Diffusion coefficient of an exclusion process whose hops depend on four neighbours

Each site of an infinite chain is empty (0) or holds a particle (1). Strings of adjacent sites change at these rates:
001000 ⇌ 000100: 1 both ways
001001 ⇌ 000101: 1 both ways
001010 ⇌ 000110: 1 both ways
001011 ⇌ 000111: 3 both ways
011000 ⇌ 010100: 1 both ways
011001 ⇌ 010101: 1 both ways
011010 ⇌ 010110: 1 both ways
101000 ⇌ 100100: 1 both ways
101001 ⇌ 100101: 1 both ways
101010 ⇌ 100110: 1 both ways
111000 ⇌ 110100: 3 both ways
111011 ⇌ 110111: 2 both ways
In equilibrium the sites are independent, and 0, 1 have probabilities 3/4, 1/4. Particles are conserved, so there is no gap: if nothing else is conserved, hydrodynamics predicts that a wave of small wave number k relaxes at the rate Dk². Bound the Green–Kubo coefficient D.

Bounds are rounded outwards (lower ones down, upper ones up). Percentages come from the printed bounds, and the one after “at least” is rounded down.

The density is 1/4, and the particle number's variance per site is χ = 3/16. By the Varadhan–Spohn formula, Dχ is the infimum of ΣPc(d + δG)². The sum is over the forward moves, of probability P, rate c and particle displacement d, and δG is the change in any weighted count G of local patterns. G = 0 gives Dχ ≤ (243/4096) + (81/4096) + (81/4096) + (27/4096)(3) + (81/4096) + (27/4096) + (27/4096) + (81/4096) + (27/4096) + (27/4096) + (27/4096)(3) + (3/4096)(2) = 843/4096, so D ≤ 281/256.

Upper bounds. Let N count a pattern, with * for any site. Scaling one count optimally removes b²/A, where b = ΣPc·d·δG and A = ΣPc·δG². For G = N(1*11) − N(11*1), the flux Pc, in units of 1/32768, splits by (d, δG) as (1, −1): 1701, (1, 0): 4341, (1, 1): 567, (1, 2): 135. The distinct gains from a pattern of up to 5 sites that contains no 0, alone or less its mirror image:
G | b | A | D ≤
N(1*11) | −27/2048 | 0.03928 | 1.075
N(1**11) | −405/65536 | 657/16384 | 1.093
N(1*111) | −189/32768 | 765/65536 | 1.083
N(1*11) − N(11*1) | −27/1024 | 351/4096 | 1.055
N(1**11) − N(11**1) | −405/32768 | 0.06103 | 1.085
N(1*111) − N(111*1) | −189/16384 | 0.02405 | 1.069
Together, N(1*11) − N(11*1) and N(1**11) − N(11**1) have A = [[351/4096,−81/32768], [−81/32768,31995/524288]] and b = (−27/1024, −405/32768). The weights −A⁻¹b = (70/223, 48/223) remove b·A⁻¹b, and give D ≤ 1.040.

Lower bounds. Take other reversible rates a, of either sign, on the same moves, such that forward minus backward rates in a window equal h(window less its last site) − h(window less its first). Then ΣPa·δG = 0 for every G, and Cauchy–Schwarz gives Dχ ≥ (ΣPad)²/Σ(Pa²/c).
With each rule padded to 6 sites, take a = 3 for 001000→000100, 2 for 001001→000101, 3 for 001010→000110, 1 for 001011→000111, 3 for 011000→010100, 2 for 011001→010101, 2 for 011010→010110, 2 for 101000→100100, 1 for 101001→100101, 2 for 101010→100110, 1 for 111000→110100, −2 for 111011→110111. Then h = 3[**1**] − [**1*1] − [**111] + [*1**1] − [*1*1*] + [*1*11] − [*111*] + [1**1*] − [1*1**] + [11*1*] − [111**], where brackets test a pattern. So Dχ ≥ (111/256)²/(1167/1024), and D ≥ 0.8798.

Optimizing over all patterns, or all such rates, within a window:
sites | independent choices of a | D ≥ | D ≤ | seconds
2 | – | – | 1.098 | <0.01
3 | – | – | 1.098 | <0.01
4 | – | – | 1.055 | <0.01
5 | – | – | 1.040 | 0.01
6 | 2 | 0.8803 | 1.003 | 0.03
7 | – | – | 0.9976 | 0.1
8 | 4 | 0.9038 | 0.9965 | 0.6
10 | 15 | 0.9154 | – | 1

So 0.9154 ≤ D ≤ 0.9965, a width of 8.1% of the upper bound. The uncorrelated estimate G = 0 is too high by at least 10%. With the same rates at other densities (a on 8 sites, G on 7):
density | bound from G = 0 | D ≥ | D ≤
1/28 | 1.005 | 0.9982 | 1.003
1/10 | 1.029 | 0.9857 | 1.013
1/2 | 1.063 | 0.5625 | 0.7879
3/4 | 1.036 | 0.3928 | 0.7258